Smearing bounds for a quantum plasma of two species

Point charges Z fill space on a rigid background of charge density −3/(4πr_s³), with Coulomb forces, in Hartree units. We bound the ground-state energy per particle, ε, at r_s = 0.03, 0.5, 2 and 10.

Species | Fixed share | Z | Mass | Statistics
A | 0.9 | 3 | 1 | Fermi, one flavour
B | 0.1 | 5 | 3 | Bose

Bounds are rounded outwards (lower ones down, upper ones up) unless marked ≈, and each species' trial energy is rounded up. Gaps come from the printed numbers.

Following Lieb and Narnhofer, smear each charge over a radius R, with a share Q(y) of it within yR. By Newton's theorem that lowers the repulsion, and with the self-energies Z²α/R added the electrostatic energy is positive. Here α = (1 + ∫₀¹Q²/y² dy)/2. The background costs ZβR²/(2r_s³) more, with β = ∫₀¹y² dQ. The best R = r_s∛(Zα/β) bounds the potential energy by −cZ^(5/3)/r_s, where c = (3/2)∛(α²β).

(a) The density ∝ y³(1 + 4y³)(1 − y) has Q = (105/43)y⁶ − (90/43)y⁷ + (280/43)y⁹ − (252/43)y¹⁰, so Q²/y² = (11025/1849)y¹⁰ − (18900/1849)y¹¹ + (8100/1849)y¹² + (58800/1849)y¹³ − (103320/1849)y¹⁴ + (45360/1849)y¹⁵ + (78400/1849)y¹⁶ − (141120/1849)y¹⁷ + (63504/1849)y¹⁸. Then 2α = 1 + 11025/20339 − 1575/1849 + 8100/24037 + 4200/1849 − 6888/1849 + 2835/1849 + 78400/31433 − 7840/1849 + 63504/35131 = 99788108/85403461, and β = 315/172 − 70/43 + 2520/473 − 210/43 = 1225/1892. So ∛(α/β) = 0.9663 and c ≤ 0.9069.

(b) The density ∝ (1 + 4y³)(1 − y) has Q = (28/15)y³ − (7/5)y⁴ + (56/15)y⁶ − (16/5)y⁷, so Q²/y² = (784/225)y⁴ − (392/75)y⁵ + (49/25)y⁶ + (3136/225)y⁷ − (112/5)y⁸ + (224/25)y⁹ + (3136/225)y¹⁰ − (1792/75)y¹¹ + (256/25)y¹². Then 2α = 1 + 784/1125 − 196/225 + 7/25 + 392/225 − 112/45 + 112/125 + 3136/2475 − 448/225 + 256/325 = 212156/160875, and β = 28/25 − 14/15 + 14/5 − 112/45 = 112/225. So ∛(α/β) = 1.098 and c ≤ 0.9006.

(c) The density ∝ y³(1 + y³)(1 − y⁴) has Q = (195/118)y⁶ + (65/59)y⁹ − (117/118)y¹⁰ − (45/59)y¹³, so Q²/y² = (38025/13924)y¹⁰ + (12675/3481)y¹³ − (22815/6962)y¹⁴ + (4225/3481)y¹⁶ − (16380/3481)y¹⁷ + (13689/13924)y¹⁸ − (5850/3481)y²⁰ + (5265/3481)y²¹ + (2025/3481)y²⁴. Then 2α = 1 + 38025/153164 + 12675/48734 − 1521/6962 + 4225/59177 − 910/3481 + 13689/264556 − 1950/24367 + 5265/76582 + 81/3481 = 100738898/86575951, and β = 585/472 + 585/649 − 195/236 − 39/59 = 3393/5192. So ∛(α/β) = 0.9620 and c ≤ 0.9072.

The uniform ball has α = β = 3/5 and c = 9/10, the best of these. Here ⟨Z^(5/3)⟩ = 0.9 × 6.2403 + 0.1 × 14.620 = 7.0783, which one radius for all would raise to ∛(⟨Z²⟩²⟨Z⟩) = ∛(10.6² × 3.2) = 7.1108. Ideal Fermi seas bound the kinetic energy by (0.9 × 0.75294)/r_s² ≈ 0.67765/r_s². From above, fermions take the best of a Fermi sea and a polarized determinant of Gaussians on a bcc lattice while bosons take a Bogoliubov state or a bcc crystal of Gaussians. The species are either mixed but independent, or apart in neutral domains, and the table has each one's energy per particle.

r_s | 0.03 | 0.5 | 2 | 10
ε ≥, uniform balls of one radius | 539.6 | −10.09 | −3.031 | −0.6332
ε ≥, (a) | 538.9 | −10.13 | −3.041 | −0.6352
ε ≥, (b) | 540.4 | −10.04 | −3.018 | −0.6307
ε ≥, (c) | 538.8 | −10.14 | −3.042 | −0.6354
ε ≥, uniform balls with R ∝ ∛Z | 540.5 | −10.04 | −3.016 | −0.6303
A mixed | 723.2 (sea) | −3.79 (sea) | −1.797 (crystal) | −0.4528 (crystal)
B mixed | −91.0 (crystal) | −11.94 (crystal) | −3.256 (crystal) | −0.6811 (crystal)
ε ≤, mixed | 641.8 | −4.60 | −1.942 | −0.4756
A apart | 816.9 (sea) | −3.83 (sea) | −1.876 (crystal) | −0.4769 (crystal)
B apart | −160.6 (Bogoliubov) | −20.71 (crystal) | −5.864 (crystal) | −1.2484 (crystal)
ε ≤, apart | 719.2 | −5.51 | −2.274 | −0.5540
best gap/(0.9⟨Z^(5/3)⟩/r_s) | 48% | 36% | 23% | 12%